Proving the ground-state spin of a seven-site cluster with 13 bonds as the repulsion varies

The seven sites have one orbital each, and the 13 bonds are 1–2–…–7, 1–7, 2–6, 2–7, 3–6, 3–7, 4–6 and 4–7. The Hamiltonian is H = −t Σ hᵢⱼ + U Σ nᵢ↑nᵢ↓, where hᵢⱼ = Σσ (c†ᵢσ cⱼσ + h.c.) hops along a bond. Here t = −1, so energies are in units of |t|.

E(S) is the finite model's lowest energy with four electrons and total spin S. Which spin is lowest at each point of 6 ≤ U ≤ 16?

Lower bounds are rounded down, intervals where the spin is proved are rounded inwards, and those that contain a crossing outwards. Percentages come from the printed intervals.

The one-electron levels are −1.802, −1.777, −1.256, −0.445, 0, 1.247 and 4.033, so four free electrons close a shell below a gap of 0.521. Values on a grid prove nothing in between, but each E is a minimum of functions linear in U, and so is concave. It therefore lies above the chord through any two lower bounds, between their points, and below the straight line ⟨H(U)⟩ of any one trial state, whose slope is that state's number of doubly occupied sites. The lower bounds below come from verified Cholesky factorizations (the numbers of multiplets are 196 for S = 0 and 210 for S = 1; 0.1 s in all), and the lines from the lowest state at each point, rounded upwards.

U | E(0) ≥ | line above E(0) | E(1) ≥ | line above E(1) | other spins ≥
6 | −5.6845 | −6.1936 + 0.0849U | −5.6060 | −5.9189 + 0.0522U | −5.2800
9 | −5.5006 | −5.8962 + 0.044U | −5.4941 | −5.733 + 0.0266U | −5.2800
10 | −5.4605 | −5.826 + 0.0366U | −5.4699 | −5.6904 + 0.0221U | −5.2800
12 | −5.3985 | −5.7139 + 0.0263U | −5.4324 | −5.6231 + 0.0159U | −5.2800
16 | −5.3181 | −5.5635 + 0.0154U | −5.3837 | −5.533 + 0.0094U | −5.2800

The lines above E(1) from U = 12 and 16 meet at U ≈ 13.862, at a height of −5.4027. The nearest rival chord, under E(0), is at −5.3611 there and clears both ends too, so S = 1 on that whole interval. Between U = 9 and 10, the chord under E(1) minus the line −5.8962 + 0.044U above E(0) goes from 0.0061 to −0.0137, which gives S = 0 from 9 up to 9.30. Between U = 10 and 9, the chord under E(0) minus the line −5.6904 + 0.0221U above E(1) goes from 0.0089 to −0.0091, which gives S = 1 from 10 down to 9.51. The points were chosen one at a time, each near the middle of a long stretch that was still open. Using every interval's chords and the lines from its two ends, they decide this much:

point added | proved | share of the range left open
6 and 16 | S = 0 on (6, 7.24); S = 1 on (13.64, 16) | 64%
12 | S = 0 on (6, 7.39); S = 1 on (10.94, 16) | 36%
10 | S = 0 on (6, 7.53); S = 1 on (9.74, 16) | 22%
9 | S = 0 on (6, 9.3); S = 1 on (9.51, 16) | 2.1%

The singlet and the triplet cross somewhere in 9.30 ≤ U ≤ 9.51. At U = 9 their lines' slopes are 0.044 and 0.0266, so raising U favours the triplet.